The mixture A₅B₃C₂ in a two-dimensional trap, with Gaussian forces

Five bosons A of mass 6, three bosons B of mass 4 and two bosons C of mass 1 move in ℝ², each with p²/2m + ½mx² (ħ = ω = 1). A pair at distance r has V = 0.5 exp(−r²/2.25) for AA, V = −1.5 exp(−r²/2.25) for AB, V = 0.5 exp(−r²/2.25) for AC, V = −exp(−r²/2.25) for BB, V = exp(−r²/2.25) for BC and V = 0.5 exp(−r²/2.25) for CC. E is the ground-state energy.

Bounds, including those on the pairs' levels, are rounded outwards (lower ones down, upper ones up). The gap and percentages come from the printed numbers.

The total mass is 30 + 12 + 2 = 44. Post's identity makes H − 1 a sum of pair terms ½wp² + ½kr² + V, with k = mm′/44 and w = (m + m′)²/(44mm′). Bazley's projection certifies their levels.
pair | number | k | w | √(wk) | first order | level ≥
AA | 10 | 9/11 | 1/11 | 0.2727 | 0.2727 + 0.4355 | 0.7012
AB | 15 | 6/11 | 25/264 | 0.2273 | 0.2273 − 1.2656 | −1.0928
AC | 10 | 3/22 | 49/264 | 0.1591 | 0.1591 + 0.3293 | 0.4317
BB | 3 | 4/11 | 1/11 | 0.1818 | 0.1818 − 0.8182 | −0.6765
BC | 6 | 1/11 | 25/176 | 0.1136 | 0.1136 + 0.6429 | 0.4472
CC | 1 | 1/44 | 1/11 | 0.04545 | 0.0455 + 0.2647 | 0.1523
So E ≥ 1 + 10 × 0.7012 − 15 × 1.0928 + 10 × 0.4317 − 3 × 0.6765 + 6 × 0.4472 + 0.1523 = −3.2570.

The internal kinetic energy of A₅, B₃ and C₂ can be reshared, since any normalized mix of pᵢ − P/N, pⱼ − P′/N′ and two species' relative momentum is conjugate to r, with P and P′ their total momenta. A share s from N bosons of total mass M gives like pairs w = 4s/M, and n unlike pairs √w = Σ√(s(N − 1)²/Mn) + √((M + M′)²/44MM′n). A gives 0.328 (was 15/22) to AA, 0.661 (was 3/11) to AB and 0.011 (was 1/22) to AC; B gives 0.707 (was 15/22) to AB, 0.281 (was 3/11) to BB and 0.012 (was 1/22) to BC; C gives 0.444 (was 15/22) to AC, 0.469 (was 3/11) to BC and 0.087 (was 1/22) to CC (1.5 s to optimize).
pair | w, rounded down | √(wk) | first order | level ≥
AA | 0.328 × 2/15 ≥ 0.043733 | 0.1892 | 0.1892 + 0.4534 | 0.6367
AB | [√(0.661 × 8/225) + √(0.707 × 1/45) + √(49/6600)]² ≥ 0.13308 | 0.2694 | 0.2694 − 1.2300 | −1.0204
AC | [√(0.011 × 4/75) + √(0.444 × 1/20) + √(32/825)]² ≥ 0.13702 | 0.1367 | 0.1367 + 0.3459 | 0.4195
BB | 0.281 × 1/3 ≥ 0.093666 | 0.1846 | 0.1846 − 0.8159 | −0.6719
BC | [√(0.012 × 1/18) + √(0.469 × 1/12) + √(49/1584)]² ≥ 0.15951 | 0.1204 | 0.1204 + 0.6294 | 0.4532
CC | 0.087 × 2 ≥ 0.17400 | 0.06289 | 0.0629 + 0.2242 | 0.1692
Now E ≥ 1 + 10 × 0.6367 − 15 × 1.0204 + 10 × 0.4195 − 3 × 0.6719 + 6 × 0.4532 + 0.1692 = −2.8713.

From above take exp(−½Σar²), with a = 0.72 for AA, 0.95 for AB, 0.069 for AC, 0.63 for BB, −0.0032 for BC and −0.007 for CC. A pair has ⟨r²⟩ = R and ⟨exp(−r²/2.25)⟩ = (1 + R/2.25)^(−1), where R is its resistance in a network of conductances a. Modes within A have stiffness 5 × 0.72 + 3 × 0.95 + 2 × 0.069 = 6.588, within B have stiffness 5 × 0.95 + 3 × 0.63 − 2 × 0.0032 = 6.6336 and within C have stiffness 5 × 0.069 − 3 × 0.0032 − 2 × 0.007 = 0.3214. Energies are rounded up.
pair | R | (1/2)a(1/m + 1/m′) | (1/2)kR | ⟨V⟩ | all such pairs
AA | 2/6.588 ≈ 0.3036 | 0.1200 | 0.1242 | 0.4406 | 6.8480
AB | (4/5)/6.588 + (2/3)/6.6336 + 1/14.23 ≈ 0.2922 | 0.1980 | 0.0797 | −1.3275 | −15.7470
AC | (4/5)/6.588 + (1/2)/0.3214 + 1/0.6708 ≈ 3.168 | 0.0403 | 0.2160 | 0.2077 | 4.6400
BB | 2/6.6336 ≈ 0.3015 | 0.1575 | 0.0549 | −0.8818 | −2.0082
BC | (2/3)/6.6336 + (1/2)/0.3214 + 1/0.6389 ≈ 3.221 | −0.0020 | 0.1465 | 0.4113 | 3.3348
CC | 2/0.3214 ≈ 6.223 | −0.0070 | 0.0708 | 0.1328 | 0.1966
With the centre of mass, E ≤ −1.7358.

So −2.8713 ≤ E ≤ −1.7358. The gap 1.1355 is 3.6% of the trial state's Σ|⟨V⟩| = 31.6, and resharing closed 25% of Post's. Gaussians of the unrounded widths overshoot the reshared levels by totals of 0.0013 for AA, 0.0048 for AB, 0.2583 for AC, 0.0010 for BB, 0.7761 for BC and 0.0484 for CC, leaving 0.0456 for the trial state's extra kinetic energy and rounding. Attraction wins, as E is below the free 10. Without the trap this state has internal energy −8.447 or less, so some of the atoms bind by themselves.

Changing only AB gives:
V for AB | A's share to AB | Post | reshared | upper
1.5 exp(−r²/2.25) | 0.146 | 32.533 | 32.889 | 34.908
−0.75 exp(−r²/2.25) | 0.558 | 6.802 | 7.012 | 8.129
−3 exp(−r²/2.25) | 0.776 | −23.854 | −23.057 | −21.904